Building a superpotential for the cubic soft-core Coulomb potential, one function at a time

In the continuum in three dimensions, H = −½∇² + V(r) in atomic units, with V(r) = −1/(r³ + 8)^(1/3). Bound the lowest level E with ℓ = 0 and with ℓ = 1 by factorizing H. Errors are relative to the binding energy.

Bounds are rounded outwards (lower ones down, upper ones up). Errors come from the printed numbers, unless stated otherwise.

For ℓ = 0 and any φ(r), let A = d/dr − 1/r + φ. On reduced radial functions H = ½A†A + L, where L = V + ½(φ′ + 2φ/r − φ²), so E ≥ inf L (Barta), as A†A ≥ 0. If the solution of Au = 0 has a finite norm and energy, it gives the upper bound ⟨L⟩. Maximizing inf L is a convex problem. Of 27 candidate terms, each step adds the one that does best and can be rounded and proved in interval arithmetic, with near ties going to the shorter formula. A few of the others, picked by rank, are compared with it, using unrounded and uncertified optima. The tables give each step's bounds, L at a few radii, and the time to round and prove the lower bound. Errors are measured from the middle of the node count's interval.

1. Alone, r/(25 + r²) leaves an error of 2.0%. Using r e^(−0.2r) instead would make it 1.9 times as large, and using r e^(−0.04r²) instead would make it 3.8 times as large. With φ = 4.97r/(25 + r²), L = −1/(8 + r³)^(1/3) + 7.455/(25 + r²) − 17.32045r²/(25 + r²)² ≥ −0.2236, tightest at r ≈ 1.5 and 4.0. Here u = r (25 + r²)^(−2.485).
2. Adding r e^(−0.04r²) removes 32% of the error. That gain would be 35% as large with r e^(−0.1r), under 1% with 1/√r and under 1% with a constant. With φ = 6r/(25 + r²) − 0.0401r e^(−0.04r²), L = −1/(8 + r³)^(1/3) − 0.06015e^(−0.04r²) + 0.001604r²e^(−0.04r²) − 0.000804005r²e^(−0.08r²) + 9/(25 + r²) + 0.2406r²e^(−0.04r²)/(25 + r²) − 24r²/(25 + r²)² ≥ −0.2222, tightest at r ≈ 1.5 and 4.6. Here u = r (25 + r²)⁻³ exp(−0.50125e^(−0.04r²)).
3. Adding r e^(−0.1r) removes 62% of the error. That gain would be 86% as large with r e^(−0.01r²), 1.2% with 1/(5 + r) and under 1% with 1/r. With φ = 11r/(25 + r²) − 0.148r e^(−0.04r²) − 0.096r e^(−0.1r), φ′ = −11(5 + r)(r − 5)/(25 + r²)² + 0.00592(2r² − 25)e^(−0.04r²) + 0.0096(r − 10)e^(−0.1r) and L ≥ −0.2204, tightest at r ≈ 1.8, 3.8 and 6.4.

A validated node count gives −0.2192905 < E < −0.2192904.
step | lower | error | upper | error | L(0.5) | L(1.6) | L(3) | L(4.8) | L(9) | time
1 | −0.2236 | 2.0% | −0.2182 | 0.50% | −0.2090 | −0.2235 | −0.2213 | −0.2213 | −0.1652 | 20 ms
2 | −0.2222 | 1.3% | −0.21911 | 0.082% | −0.2074 | −0.2221 | −0.2188 | −0.2220 | −0.1890 | 40 ms
3 | −0.2204 | 0.51% | −0.219226 | 0.029% | −0.2062 | −0.2201 | −0.2199 | −0.2199 | −0.2060 | 90 ms

Refitting without one term multiplies the final unrounded error by 5.8 (r/(25 + r²)), 3.7 (r e^(−0.04r²)) and 2.8 (r e^(−0.1r)). At step 3 the dual optimum (uncertified), the lowest-energy distribution that these terms can't rule out, puts probabilities 0.45, 0.43 and 0.12 at r ≈ 1.83, 3.70 and 6.44. Its ⟨r⟩ ≈ 3.19 and ⟨V⟩ ≈ −0.315 compare with the true 3.19 and −0.314.

For ℓ = 1, L = V + ½(φ′ + 4φ/r − φ²).

1. Alone, r/√(4 + r²) leaves an error of 2.2%. Using r e^(−0.2r) instead would make it 3.7 times as large, and using r/(25 + r²) instead would make it 3.8 times as large. With φ = 0.45r/√(4 + r²), L = −1/(8 + r³)^(1/3) + 1.125/√(4 + r²) − 0.10125r²/(4 + r²) − 0.225r²/(4 + r²)^(3/2) ≥ −0.1104, tightest at r ≈ 4.7. Here u = r² exp(−0.45√(4 + r²)).
2. Adding r/(4 + r²) removes 62% of the error. That gain would be 94% as large with r/√(25 + r²). With φ = 0.466r/√(4 + r²) − 0.11r/(4 + r²), L = −1/(8 + r³)^(1/3) + 1.165/√(4 + r²) − 0.275/(4 + r²) − 0.108578r²/(4 + r²) − 0.18174r²/(4 + r²)^(3/2) + 0.10395r²/(4 + r²)² ≥ −0.10891, tightest at r ≈ 3.8 and 22. Here u = r² (4 + r²)^(0.055) exp(−0.466√(4 + r²)).
3. Adding r e^(−0.25r²) removes 67% of the error. That gain would be 73% as large with r/√(100 + r²). With φ = 0.4649r/√(4 + r²) − 0.122r/(4 + r²) − 0.017r e^(−0.25r²), φ′ = 1.8596/(4 + r²)^(3/2) + 0.122(2 + r)(r − 2)/(4 + r²)² + 0.0085(r² − 2)e^(−0.25r²) and L ≥ −0.1083, tightest at r ≈ 2.3, 4.9 and 25.

A validated node count gives −0.10800409 < E < −0.10800408.
step | lower | error | upper | error | L(1) | L(3.5) | L(5.6) | L(8.5) | L(10) | time
1 | −0.1104 | 2.2% | −0.107911 | 0.086% | −0.0180 | −0.1092 | −0.1101 | −0.1087 | −0.1080 | 30 ms
2 | −0.10891 | 0.84% | −0.107977 | 0.025% | −0.0486 | −0.10881 | −0.10859 | −0.10864 | −0.10872 | 60 ms
3 | −0.1083 | 0.27% | −0.1080022 | 0.0017% | −0.0822 | −0.10785 | −0.10824 | −0.10808 | −0.10812 | 0.1 s

At step 3 the dual optimum (uncertified), the lowest-energy distribution that these terms can't rule out, puts probabilities 0.095, 0.759 and 0.146 at r ≈ 2.33, 4.90 and 25.4. Its ⟨r⟩ ≈ 7.65 and ⟨V⟩ ≈ −0.192 compare with the true 5.96 and −0.191.

These factorizations alone put the excitation energy between 0.1109 and 0.1124.